Random isotopes in a harmonic square lattice: the zero-point energy

Atoms of mass 1 (A) and 3 (B) on an infinite square lattice with A and B atoms in a chessboard pattern move in two dimensions. A spring along the unit vector d costs ½K(d·(x_i − x_j))², with K = 3 to first neighbours (2 springs per atom) and K = 1 to second neighbours (2 springs per atom). Independently, with probability 1/2, each B atom has its mass multiplied by 1/9.
Bound the quantum ground-state energy per atom, e, with ħ = 1.

Bounds and ranges, including those in percent, are rounded outwards (lower ends down, upper ends up). Gaps and other percentages come from the printed bounds.

Let ξ = 1 or 9 be the factor on a B atom's inverse mass, so that ξ_k = ⟨ξᵏ⟩ = 5, 41, 365, 3281. With D the force-constant matrix in mass-weighted coordinates, e = ½ tr √D per atom. This is 2.12348 to 2.12381 if every ξ = 1, and 3.67798 to 3.67854 if every ξ = 9. It is jointly concave in the ξ's and, as a trace norm, jointly convex in their square roots. By Jensen's inequality, the uniform crystal with ξ = 5 gives e ≤ 3.0757, and that with ξ = 4 = ⟨√ξ⟩² gives e ≥ 2.8906. With Φ the force constants, D has the spectrum of D′ = √Φ M⁻¹ √Φ, which is linear in the ξ's. Raising one ξ lowers D′^(−1/2), and with it the slope of e in any other, so e is also concave in the probability. Two pure domains thus give e ≥ 1/2 × 2.12348 + 1/2 × 3.67798 ≥ 2.9007.

At most μ₀ = 2 modes per atom can have ω > 0. The moments μ_k = tr Dᵏ per atom are sums over closed walks on the atoms. Staying has the matrix weight Σ K ddᵀ/m, and stepping along a spring −K ddᵀ/m. Using one B atom j times brings a factor ξ_j:
μ₁ = 8 + (8/3)ξ₁ = 64/3
μ₂ = 66 + 12ξ₁ + (64/9)ξ₂ + (2/9)ξ₁² = 3808/9
μ₃ = 560 + 144ξ₁ + 48ξ₂ + (512/27)ξ₃ + (16/9)ξ₁ξ₂ = 284416/27
μ₄ = 4870 + 1584ξ₁ + 584ξ₂ + 48ξ₁² + (512/3)ξ₃ + (16/3)ξ₁ξ₂ + (4096/81)ξ₄ + (512/81)ξ₁ξ₃ + (86/27)ξ₂² + (4/81)ξ₁²ξ₂ = 852524/3

Now 2e sums ω over the modes, and μ_k sums ω²ᵏ. By Hölder's inequality, e ≤ ½√(μ₀μ₁) ≤ 3.2660 and e ≥ ½√(μ₁³/μ₂) ≥ 2.3951. Polynomials that are nonnegative for ω ≥ 0 and have no odd power beyond ω, summed over the modes, do better:
(ω − 2)²(ω − 5)²(ω² + 14ω + 59) = ω⁶ − 68ω⁴ + 2211ω² − 6860ω + 5900 ≥ 0, so 13720e ≤ 5900μ₀ + 2211μ₁ − 68μ₂ + μ₃, or e ≤ 2.9687.
ω(ω − 3)²(ω − 5)²(79ω³ + 1264ω² + 7201ω + 15360) = 79ω⁸ − 5597ω⁶ + 145549ω⁴ − 2066175ω² + 3456000ω ≥ 0, so 6912000e ≥ 2066175μ₁ − 145549μ₂ + 5597μ₃ − 79μ₄, or e ≥ 2.7493.

Such polynomials with n double roots need the moments up to μ_2n, and the best roots are Gauss nodes. The moments are exact, from an expansion in the fluctuations of ξ with the listed number of terms.
n | μ_2n/μ_(2n−1) | terms | e ≥ | e ≤ | gap/upper bound | seconds from n − 1 to n
2 | 27.0 | 1026 | 2.773 | 2.967 | 6.5% | 0.006
3 | 28.3 | 5210 | 2.827 | 2.929 | 3.5% | 0.01
4 | 28.9 | 23680 | 2.870 | 2.913 | 1.5% | 0.07
5 | 29.4 | 100148 | 2.8830 | 2.9092 | 0.90% | 0.4
6 | 29.7 | 418240 | 2.8922 | 2.9066 | 0.50% | 2
7 | 30.0 | 1694752 | 2.8952 | 2.9057 | 0.36% | 8
The moments haven't caught up with the lower bound from uniform crystals, and 2.9007 ≤ e ≤ 2.9057.

The random mixture lies at most 0.18% above two pure domains. At other probabilities, with n = 6 or the domains for the lower bound:
probability | μ₁ | μ₂ | e ≥ | e ≤ | excess over domains
0.1 | 12.8 | 152.32 | 2.2789 (domains) | 2.2840 | at most 0.23%
0.25 | 16 | 760/3 | 2.5121 (domains) | 2.5182 | at most 0.25%
0.75 | 80/3 | 1784/3 | 3.2893 (domains) | 3.2942 | at most 0.15%
0.9 | 448/15 | 52384/75 | 3.5225 (domains) | 3.5263 | at most 0.11%